A conformal image of the disc, of degree 9

The region is the image of |z| < 1 under f = z − z⁵/40 + z⁶/24 − z⁷/56 − z⁸/64 + z⁹/72. Bound the lowest eigenvalue λ of the continuum −∇² with a hard wall.

Bounds are rounded outwards (lower ones down, upper ones up). Gaps and percentages come from the printed bounds.

Here f′ = 1 − z⁴/8 + z⁵/4 − z⁶/8 − z⁷/8 + z⁸/8, and 1/8 + 1/4 + 1/8 + 1/8 + 1/8 ≤ 1, so Re f′ > 0 and f is one-to-one. Pulled back to the disc, with z = r exp(iθ), the problem is −∇²ψ = λ|f′|²ψ. The area is π(1 + 1/320 + 1/96 + 1/448 + 1/512 + 1/576) ≤ 1.01947π, so with j = 2.4048255…, Faber–Krahn gives λ ≥ j²/1.01947 ≥ 5.672. The trial state 1 − r² gives λ ≤ 1/(1/6 + 1/13440 + 1/5376 + 1/32256 + 1/46080 + 1/63360) ≤ 5.989. The torsion function solves −∇²w₁ = |f′|² term by term:

source | term of w₁ | ∫source×w₁/π
1 | (1 − r²)/4 | 563/4480
r⁸/64 | (1 − r¹⁰)/6400 | 0.000132
r¹⁰/16 | (1 − r¹²)/2304 | 0.000376
r¹²/64 | (1 − r¹⁴)/12544 | 0.000071
r¹⁴/64 | (1 − r¹⁶)/16384 | 0.000055
r¹⁶/64 | (1 − r¹⁸)/20736 | 0.000044
−r⁹/16 × cos θ | −(r − r¹¹)/1920 × cos θ | 0.000002
−r¹¹/16 × cos θ | −(r − r¹³)/2688 × cos θ | 0.000002
r¹³/32 × cos θ | (r − r¹⁵)/7168 × cos θ | −0.000001
−r¹⁵/32 × cos θ | −(r − r¹⁷)/9216 × cos θ | 0.000001
r¹⁰/32 × cos 2θ | (r² − r¹²)/4480 × cos 2θ | −3×10⁻⁷
−r¹²/16 × cos 2θ | −(r² − r¹⁴)/3072 × cos 2θ | 4×10⁻⁷
−r¹⁴/32 × cos 2θ | −(r² − r¹⁶)/8064 × cos 2θ | 2×10⁻⁷
r¹¹/32 × cos 3θ | (r³ − r¹³)/5120 × cos 3θ | 4×10⁻⁷
r¹³/16 × cos 3θ | (r³ − r¹⁵)/3456 × cos 3θ | 0.000001
−r⁴/4 × cos 4θ | −(r⁴ − r⁶)/80 × cos 4θ | 0.000054
−r¹²/32 × cos 4θ | −(r⁴ − r¹⁴)/5760 × cos 4θ | 0.000002
r⁵/2 × cos 5θ | (r⁵ − r⁷)/48 × cos 5θ | 1/8064
−r⁶/4 × cos 6θ | −(r⁶ − r⁸)/112 × cos 6θ | 0.000020
−r⁷/4 × cos 7θ | −(r⁷ − r⁹)/128 × cos 7θ | 0.000014
r⁸/4 × cos 8θ | (r⁸ − r¹⁰)/144 × cos 8θ | 0.000010

The last column adds up to m₁ ≤ 0.12658. The disc with the same torsional rigidity πm₁ has a lower level (Kohler-Jobin), so λ ≥ j²/√(8m₁) ≥ 5.7469. Iterate −∇²wₙ₊₁ = |f′|²wₙ exactly, with mₙ = ∫|f′|²wₙ/π and m₀ = area/π. Then wₙ has the energy m₂ₙ₋₁/m₂ₙ, an upper bound, and the variance m₂ₙ₋₂/m₂ₙ − (m₂ₙ₋₁/m₂ₙ)². From below, Payne–Rayner's (∫ψ)² ≥ (4π/λ)∫ψ² gives λ²ⁿ⁺¹ ≥ 4/m₂ₙ, and Temple can use λ₂ ≥ 11.3, twice Faber–Krahn's bound (Krahn–Szegő).

n | m₂ₙ₋₁ | m₂ₙ | variance | Payne–Rayner | Temple | upper | Temple's gap/upper | time so far
1 | 0.1265755 | 0.02109508 | 12.324 | 5.7450 | 3.674 | 6.0003 | 39% | 7 ms
2 | 0.003630146 | 0.0006279515 | 0.174 | 5.7653 | 5.749 | 5.781 | 0.55% | 60 ms
3 | 0.0001087266 | 1.882876×10⁻⁵ | 0.0059 | 5.7681 | 5.7734 | 5.7745 | 0.019% | 0.2 s

The best mixtures of the first two, three and four iterates put λ in [5.760, 5.776], [5.774222, 5.774259] and [5.774256, 5.774257]. Against the last upper bound, Faber–Krahn is 1.8% too low, and Kohler-Jobin 0.47%.